Vibrational levels v = 0 to 7 of ⁶Li⁷⁵As

The ³Σ⁻ state of ⁶Li⁷⁵As, not rotating and with electron spin ignored, is modelled in cm⁻¹ on the whole line by

H = −3.663 d²/dx² + V, V = 15000y² − 200y³ + 400y⁴ + 400y⁵ + 800y⁶, y = 1 − e⁻ˣ < 1.

Here x = 1.1(r − 2.439) for a bond length r in Å, and the reduced mass 5.5681 u gives the kinetic coefficient K = 3.663. V was fitted to CCSD(T)/def2-TZVPP energies from 2.04 to 3.08 Å (rms error 1 cm⁻¹ about its unrounded minimum) and made to keep a single well outside that range; the rounded numbers define H.

Enclose the eigenvalues E₀ < … < E₇. Could a single Morse curve have these 8 levels? All claims are about this model, not about experiment.

Bounds, including derived ones and any figure marked "at least", are rounded outwards (lower ones down, upper ones up). Unless stated otherwise, widths and differences come from the printed numbers.

A lower bound on E₇ from a trial function needs one on E₈ first. The Morse curve M = 15100(y − 0.0005)² − 6 lies under V, since V − M ≈ 5.996 + 15.1y − 100y² − 200y³ + 400y⁴ + 400y⁵ + 800y⁶ is never negative for y ≤ 1 (Sturm's theorem). Its levels, 470.1319(v + ½) − 3.663(v + ½)² − 6, are lower bounds by the min–max principle: E₀ ≥ 228.1, E₁ ≥ 690.9, E₂ ≥ 1146.4, E₃ ≥ 1594.5, E₄ ≥ 2035.4, E₅ ≥ 2468.9, E₆ ≥ 2895.0, E₇ ≥ 3313.9 and E₈ ≥ 3725.4.

As trial functions take φ_v = exp(−(63.69 − v)x − 64.23e⁻ˣ) L_v^(127.38 − 2v)(128.46e⁻ˣ), with L a Laguerre polynomial. They are the eigenfunctions of a Morse curve close to 15112(y − 0.000623)², and their mean energies ε and variances σ² are rational. Kato's inequalities, ε − σ²/(β − ε) ≤ E_v ≤ ε + σ²/(ε − α) for E_(v−1) ≤ α < ε < β ≤ E_(v+1), pass each level's best bound so far to its neighbour. Going down, the first step is 3318.40468 − 19.225/(3725.4 − 3318.40468) for E₇. Going up from E₀ ≤ 233.5569, the first step is 695.22156 + 5.0239/461.66466 for E₁.

v | ε | σ² | lower | upper
0 | 233.55690 | 2.596 | 233.5512 | 233.5569
1 | 695.22156 | 5.0239 | 695.2105 | 695.2325
2 | 1149.80147 | 6.4303 | 1149.7871 | 1149.8157
3 | 1597.35607 | 7.3191 | 1597.3394 | 1597.3725
4 | 2037.94177 | 7.9421 | 2037.9234 | 2037.9598
5 | 2471.61196 | 8.9026 | 2471.5910 | 2471.6325
6 | 2898.41708 | 11.703 | 2898.3892 | 2898.4446
7 | 3318.40468 | 19.225 | 3318.3574 | 3318.4505

Lehmann's method uses all functions at once: if (H − λ)(H − 3725.4) is negative on a j-dimensional space, at least j levels lie between λ and 3725.4, and as at most 8 lie below that, E_(8−j) > λ. Take exp(−(56.69 + k)x − 64.23e⁻ˣ) for k = 0, …, N − 1, which span φ₀ to φ₇ at N = 8. With Ritz values from above, the widths for some of the levels, in parts per million of the fundamental (461.7 cm⁻¹), are as follows. The first row is the table above, and the others are taken before rounding. Only the first row's time includes optimizing the exponents.

functions | E₀ | E₁ | E₃ | E₅ | E₆ | E₇ | time
one each | 12 | 48 | 72 | 90 | 120 | 200 | 800 ms
N = 8 | <0.001 | 0.0047 | 0.81 | 9.6 | 25 | 95 | 9 ms
N = 12 | <0.001 | <0.001 | <0.001 | 0.0074 | 0.090 | 9.8 | 10 ms
N = 16 | <0.001 | <0.001 | <0.001 | <0.001 | <0.001 | 0.0023 | 20 ms

For v = 4, ε is provably below E_v (by 0.00026), so the mean alone would have been a false upper bound. The best of these enclosures for ⁶Li⁷⁵As, rounded outwards, are:

v | E_v | E_v − 2E_(v−1) + E_(v−2)
0 | [233.55276, 233.55277] | –
1 | [695.21921, 695.21922] | –
2 | [1149.80017, 1149.80018] | [−7.08551, −7.08547]
3 | [1597.35567, 1597.35568] | [−7.02548, −7.02544]
4 | [2037.94203, 2037.94204] | [−6.96916, −6.96912]
5 | [2471.61188, 2471.61189] | [−6.91653, −6.91649]
6 | [2898.41420, 2898.41421] | [−6.86755, −6.86751]
7 | [3318.39443, 3318.39444] | [−6.82211, −6.82207]

A Morse spectrum has equal second differences, so these levels are not one. Extrapolating it from the lowest three gives 21E₂ − 35E₁ + 15E₀ for v = 7. That lies in [3316.42227, 3316.42298], and is too low by at least 1.9 cm⁻¹.

Gaps and ratios use the printed bounds unless stated. Intermediate decimals and uncertified values are each rounded from full precision.